Casimir bounds for a Heisenberg magnet on an infinite decorated chain of four sites per cell

Site i has spin sᵢ and spin vector Sᵢ (ħ = 1). H is the sum of h over all shifts of the site numbers by multiples of 4. Enclose the ground-state energy per cell, e₀, for
  (a) h = S₁·S₂ + S₁·S₃ + S₁·S₄ + 2S₁·S₆ + 2S₂·S₃ + 2S₂·S₄ + S₂·S₆ + S₄·S₆, with spin 1 on sites 1 and 4; 1/2 on sites 2 and 3
  (b) h = S₁·S₂ + S₁·S₃ + S₁·S₄ + S₁·S₆ + S₂·S₃ + S₂·S₄ + S₂·S₆ + S₄·S₆, with spin 1/2 on sites 1, 2 and 3; 1 on site 4
  (c) h = S₁·S₂ + S₁·S₃ + S₁·S₄ + S₁·S₆ + S₂·S₃ + S₂·S₄ + S₂·S₆ + S₄·S₆, with all spins 1/2

Bounds are rounded outwards (lower ones down, upper ones up). Percentages come from the rounded numbers as printed.

(a) Giving each term its own lowest eigenvalue, e₀ ≥ −45/4. Larger blocks can do better, and the addition of angular momenta solves some of them. Translates of a term count as the same term.

If the spins of two groups of sites add up to p ≥ q, the scalar product of their spin vectors is at least −q(p + 1). Allowing stars (a site with some of its neighbours), write h as the sum of the left sides in
  S₁·(S₃ + S₄) ≥ −1·(5/2) = −5/2
  S₆·(S₁ + S₇ + S₈) ≥ −(1/2)·(7/2) = −7/4
  (1/2)S₆·(S₁ + S₄ + S₅ + S₇ + S₈) ≥ −(1/2)·(1/2)·(11/2) = −11/8
  (1/2)S₆·(S₁ + S₂ + S₄ + S₅ + S₇ + S₈ + S₁₀) ≥ −(1/2)·(1/2)·(13/2) = −13/8
The shared terms add up: 1 + 1/2 + 1/2 = 2 for S₁·S₆, S₂·S₃, S₂·S₄; 1/2 + 1/2 = 1 for S₄·S₆, S₁·S₂; (1/2)·2 = 1 for S₂·S₆. So e₀ ≥ −29/4 = −7.25.

Over all pairs of a group with total spin S, Σ Sᵢ·Sⱼ = [S(S+1) − Σ sᵢ(sᵢ+1)]/2. Allowing fully connected groups, write h as the sum of the left sides in
  S₆·(S₁ + S₇ + S₈) ≥ −7/4
  S₃·(S₁ + S₂) ≥ −(1/2)·(5/2) = −5/4
  S₁·S₂ + S₁·S₄ + S₁·S₆ + S₂·S₄ + S₂·S₆ + S₄·S₆ ≥ (0 − 2·2 − 2·(3/4))/2 = −11/4
Here 1 + 1 = 2 for S₁·S₆, S₂·S₃, S₂·S₄. So e₀ ≥ −23/4 = −5.75. Allowing bipartite blocks (two groups with every bond between them) gains nothing.

For an upper bound, take the state, repeated every four sites, with
  S₃ + S₄ (spin 3/2) and S₁ + S₂ (spin 3/2) coupled to spin 0, with scalar product −15/4
In a group of sites at its largest spin p, Sᵢ acts as sᵢ/p times the group's spin, and an inner bond gives sᵢsⱼ. A bond between separate factors of the state gives ⟨Sᵢᶻ⟩⟨Sⱼᶻ⟩. This gives ⟨h⟩ = 1/2 − 5/6 − 5/3 + 2·(−5/12) + 2·(−5/6) = −9/2 = −4.5.

Hence −5.75 ≤ e₀ ≤ −4.5, a gap of 28% of the trial energy's depth below the spectrum's mean (at 0).

(b) Term by term, e₀ ≥ −27/4.

Allowing stars, write h as the sum of the left sides in
  S₁·(S₃ + S₄) ≥ −5/4
  (1/2)S₆·(S₁ + S₄ + S₅ + S₇ + S₈) ≥ −(1/2)·(1/2)·(9/2) = −9/8
  (1/2)S₆·(S₁ + S₂ + S₄ + S₅ + S₇ + S₈ + S₁₀) ≥ −11/8
Here 1/2 + 1/2 = 1 for S₁·S₆, S₄·S₆, S₁·S₂, S₂·S₃, S₂·S₄; (1/2)·2 = 1 for S₂·S₆. So e₀ ≥ −15/4 = −3.75.

Allowing fully connected groups, write h as the sum of the left sides in
  S₃·(S₁ + S₂) ≥ −(1/2)·2 = −1
  S₁·S₂ + S₁·S₄ + S₁·S₆ + S₂·S₄ + S₂·S₆ + S₄·S₆ ≥ (3/4 − 3·(3/4) − 2)/2 = −7/4
So e₀ ≥ −11/4 = −2.75. Allowing bipartite blocks gains nothing.

For an upper bound, take the state, repeated every four sites, with
  S₃ + S₄ (spin 3/2) and S₁ + S₂ (spin 1) coupled to spin 1/2 up, with scalar product −5/2 and ⟨S₁ᶻ⟩ = ⟨S₂ᶻ⟩ = −1/6, ⟨S₃ᶻ⟩ = 5/18, ⟨S₄ᶻ⟩ = 5/9
The moments follow from a rule: if spins p and q are coupled to total spin S with Sᶻ = S, the first has the mean z component [S(S+1) + p(p+1) − q(q+1)]/(2S + 2). This gives ⟨h⟩ = 1/4 − 5/12 − 5/6 + (−1/6)·(−1/6) − 5/12 − 5/6 + (−1/6)·(−1/6) + (5/9)·(−1/6) = −247/108 ≤ −2.2870.

Hence −2.75 ≤ e₀ ≤ −2.2870, a gap of 20% of the trial energy's depth below the spectrum's mean (at 0). A ring of 12 sites gives −2.398 (uncertified).

(c) Term by term, e₀ ≥ −6.

Allowing stars, write h as the sum of the left sides in
  S₁·(S₃ + S₄) ≥ −1
  (1/2)S₆·(S₁ + S₄ + S₅ + S₇ + S₈) ≥ −(1/2)·(1/2)·(7/2) = −7/8
  (1/2)S₆·(S₁ + S₂ + S₄ + S₅ + S₇ + S₈ + S₁₀) ≥ −9/8
Here 1/2 + 1/2 = 1 for S₁·S₆, S₄·S₆, S₁·S₂, S₂·S₃, S₂·S₄; (1/2)·2 = 1 for S₂·S₆. So e₀ ≥ −3.

Allowing fully connected groups, write h as the sum of the left sides in
  (1/4)S₁·(S₃ + S₄ + S₆) ≥ −(1/4)·(1/2)·(5/2) = −5/16
  (1/4)S₆·(S₁ + S₂ + S₇ + S₈ + S₁₀) ≥ −(1/4)·(1/2)·(7/2) = −7/16
  (3/4)[S₁·S₂ + S₁·S₃ + S₂·S₃] ≥ (3/4)(3/4 − 3·(3/4))/2 = −9/16
  (1/4)[S₁·S₂ + S₁·S₄ + S₂·S₄] ≥ (1/4)(3/4 − 3·(3/4))/2 = −3/16
  (1/2)[S₁·S₄ + S₁·S₆ + S₄·S₆] ≥ (1/2)(3/4 − 3·(3/4))/2 = −3/8
  (1/2)[S₂·S₄ + S₂·S₆ + S₄·S₆] ≥ −3/8
Here 1/4 + 3/4 = 1 for S₁·S₃, S₂·S₃; 1/4 + 1/4 + 1/2 = 1 for S₁·S₄, S₁·S₆, S₂·S₄; (1/4)·2 + 1/2 = 1 for S₂·S₆; 3/4 + 1/4 = 1 for S₁·S₂; 1/2 + 1/2 = 1 for S₄·S₆. So e₀ ≥ −9/4 = −2.25. Allowing bipartite blocks gains nothing.

For an upper bound, take the state, repeated every four sites, with
  S₃ + S₄ (spin 1) and S₁ + S₂ (spin 1) coupled to spin 0, with scalar product −2
This gives ⟨h⟩ = 1/4 − 1/2 − 1/2 − 1/2 − 1/2 = −7/4 = −1.75.

Hence −2.25 ≤ e₀ ≤ −1.75, a gap of 29% of the trial energy's depth below the spectrum's mean (at 0). A ring of 12 sites gives −1.847.